Proving the ground-state spin of a six-site cluster with 10 bonds as a hopping varies

The six sites have one orbital each, and the 10 bonds are 1–2–3–4–5, 1–4, 1–5, 1–6, 2–6, 3–6 and 4–6. The Hamiltonian is H = −t Σ hᵢⱼ + U Σ nᵢ↑nᵢ↓, where hᵢⱼ = Σσ (c†ᵢσ cⱼσ + h.c.) hops along a bond. Here t = −1 and U = 8, so energies are in units of |t|.

Let H(λ) be this Hamiltonian with the hopping on 2–3 multiplied by λ. E(S) is the finite model's lowest energy with eight electrons and total spin S. Which spin is lowest at each point of 0.2 ≤ λ ≤ 0.8?

Lower bounds are rounded down, intervals where the spin is proved are rounded inwards, and those that contain a crossing outwards. Percentages come from the printed intervals.

Values on a grid prove nothing in between, but each E is a minimum of functions linear in λ, and so is concave. It therefore lies above the chord through any two lower bounds, between their points, and below the straight line ⟨H(λ)⟩ of any one trial state, whose slope is that state's hopping energy on the scaled bonds per unit λ. The lower bounds below come from verified Cholesky factorizations (the numbers of multiplets are 105 for S = 0 and 105 for S = 1; 0.07 s in all), and the lines from the lowest state at each point, rounded upwards.

λ | E(0) ≥ | line above E(0) | E(1) ≥ | line above E(1) | other spins ≥
0.2 | 10.5152 | 10.6174 − 0.5107λ | 10.2924 | 10.2681 + 0.1223λ | 12.7191
0.5 | 10.3159 | 10.7103 − 0.7885λ | 10.3096 | 10.3152 − 0.0111λ | 12.6274
0.508 | 10.3096 | 10.7129 − 0.7938λ | 10.3095 | 10.3172 − 0.0149λ | 12.6246
0.8 | 10.0548 | 10.8056 − 0.9383λ | 10.2836 | 10.416 − 0.1652λ | 12.5101

The lines above E(1) from λ = 0.2 and 0.5 meet at λ ≈ 0.3531, at a height of 10.3113. The nearest rival chord, under E(0), is at 10.4135 there and clears both ends too, so S = 1 on that whole interval. Between λ = 0.2 and 0.5, the chord under E(0) minus the line 10.2681 + 0.1223λ above E(1) goes from 0.22264 to −0.01335, which gives S = 1 from 0.2 up to 0.483. Between λ = 0.8 and 0.508, the chord under E(1) minus the line 10.8056 − 0.9383λ above E(0) goes from 0.22864 to −0.0194436, which gives S = 0 from 0.8 down to 0.531. The points were chosen one at a time, each near the middle of a long stretch that was still open. Using every interval's chords and the lines from its two ends, they decide this much:

point added | proved | share of the range left open
0.2 and 0.8 | S = 1 on (0.2, 0.45); S = 0 on (0.553, 0.8) | 17%
0.5 | S = 1 on (0.2, 0.5072); S = 0 on (0.5092, 0.8) | 0.33%
0.508 | S = 1 on (0.2, 0.508); S = 0 on (0.50822, 0.8) | 0.037%

The triplet and the singlet cross somewhere in 0.50800 ≤ λ ≤ 0.50822. At λ = 0.508 their lines' slopes are −0.0149 and −0.7938, so raising λ favours the singlet.